Electron capture from hydrogen (n = 2) into S¹⁵⁺ (n = 19)

An electron in ℝ³ has H = −½Δ − 16/r_A − 1/r_B in atomic units, with A and B fixed R apart. In ξ = (r_A+r_B)/R and η = (r_B−r_A)/R, the level 19wσ of SH¹⁶⁺ has axial angular momentum m = 0, one node in ξ and 17 nodes in η, and 20xσ has one more in η (the names are those of the united atom). How close do their energies E come for 50 ≤ R ≤ 65?

Bounds are rounded outwards (lower ones down, upper ones up). Percentages and the tables' bounds on the gap come from the printed numbers.

A's n = 19 parabolic state with n₁ = 1, n₂ = 17 has E ≈ −0.3546 − 1/R − 57/(2R²) − 829.2/R³, and B's n = 2 state with n₂ = 0 has E ≈ −1/8 − 16/R + 48/R² − 96/R³. To order 1/R these uncertified curves meet at 15/(663/2888) = 65.3, and with all their terms at 58.7. Their combinations have 17 + 0 = 17 or 18 nodes in η.

With E = −2p²/R², 2r_Ar_B(H−E) is the sum of X = −∂(ξ²−1)∂ + p²(ξ²−1) − 17Rξ on ξ > 1 and Y = −∂(1−η²)∂ + p²(1−η²) − 15Rη on |η| < 1. Both levels use X's second eigenvalue α, with Y's 18th or 19th β. Those never coincide, so 19wσ and 20xσ can't cross. As α + β grows with p and vanishes at a level, the level is above a trial energy exactly when α + β > 0 there. On Laguerre and Legendre series, X and Y are diagonal plus a sum of squares. Dropping the squares beyond a cut gives exact floors under α and β, and zeroing the coefficients beyond it gives ceilings.
At R = 57.85 and p = 25.52, 19wσ has α ≤ −895.02 and β ≤ 894.81, so α + β ≤ −0.21, and 20xσ has α ≥ −895.03 and β ≥ 895.16, so α + β ≥ 0.13. In Y, 651.3(1−η²) − 867.8η crests at η = −0.67 with the value 940.4, 45.6 above 19wσ's β ≈ 894.8, so the electron has to tunnel from B to A.

At 57.85, cuts at N Laguerre and L Legendre terms give:
N | L | 19wσ | 20xσ | apart by at least | time
5 | 38 | [−0.536, −0.389] | [−0.520, −0.370] | overlap | 40 ms
5 | 41 | [−0.433, −0.389] | [−0.396, −0.382] | overlap | 40 ms
5 | 45 | [−0.3952, −0.3892] | [−0.3924, −0.3887] | overlap | 50 ms
6 | 49 | [−0.389495, −0.389441] | [−0.389093, −0.389037] | 0.000348 | 50 ms
7 | 49 | [−0.389450, −0.389443] | [−0.389046, −0.389039] | 0.000397 | 50 ms
8 | 53 | [−0.389445, −0.389444] | [−0.389041, −0.389040] | 0.000403 | 50 ms

From 50 to 65 the two trade places. The last column has each one's probability (uncertified) of being on B's side of the crest in Y's potential.
R | 19wσ | 20xσ | gap ≤ | on B
50 | [−0.430, −0.429] | [−0.404, −0.403] | 0.027 | 0.98, 0.05
57.5 | [−0.3909, −0.3908] | [−0.3897, −0.3896] | 0.0013 | 0.96, 0.04
57.75 | [−0.38978, −0.38977] | [−0.38928, −0.38927] | 0.00051 | 0.78, 0.22
57.85 | [−0.3894445, −0.3894444] | [−0.3890409, −0.3890408] | 0.000404 | 0.46, 0.54
57.95 | [−0.38922, −0.38921] | [−0.38871, −0.38870] | 0.00052 | 0.17, 0.83
58.1 | [−0.38899, −0.38898] | [−0.38809, −0.38808] | 0.00091 | 0.04, 0.95
65 | [−0.383, −0.382] | [−0.362, −0.361] | 0.022 | <0.01, >0.99

A table says nothing between its rows, but the product RE falls as R grows, by the virial theorem. So on a stretch [x, y] the gap is at least (y × 20xσ's floor at y − x × 19wσ's ceiling at x)/y. For instance,
on [61.8, 65], (61.8×0.384 − 65×0.362)/65 ≥ 0.00309;
on [60.1, 61.8], (60.1×0.386 − 61.8×0.373)/61.8 ≥ 0.00238;
on [59.1, 60.1], (59.1×0.3877 − 60.1×0.3797)/60.1 ≥ 0.00154;
on [57.871, 57.904], (57.871×0.38938 − 57.904×0.38887)/57.904 ≥ 0.000288;
on [57.841, 57.871], (57.841×0.38947 − 57.871×0.38898)/57.871 ≥ 0.000288;
on [57.809, 57.841], (57.809×0.38956 − 57.841×0.38907)/57.841 ≥ 0.000274;
on [51.9, 54.9], (51.9×0.4184 − 54.9×0.3935)/54.9 ≥ 0.00203;
on [50, 51.9], (50×0.429 − 51.9×0.4)/51.9 ≥ 0.0132.
21 stretches prove a gap of at least 0.000250, 35 stretches (2.2 s) prove 0.000370, and 66 stretches (4.0 s) prove 0.000397. So the least gap is in [0.000397, 0.000404], which fixes it to 1.8%; its top end is 0.32% of hydrogen's n = 2 binding energy.

The slopes of the two series differ by 15/R² − 153/R³ − 2200/R⁴ = 0.00349 at R = 57.9. With that, Landau–Zener theory (no bound) gives even odds of capture in one passage at the radial speed π(0.000404)²/(2 ln 2 × 0.00349) = 0.00011.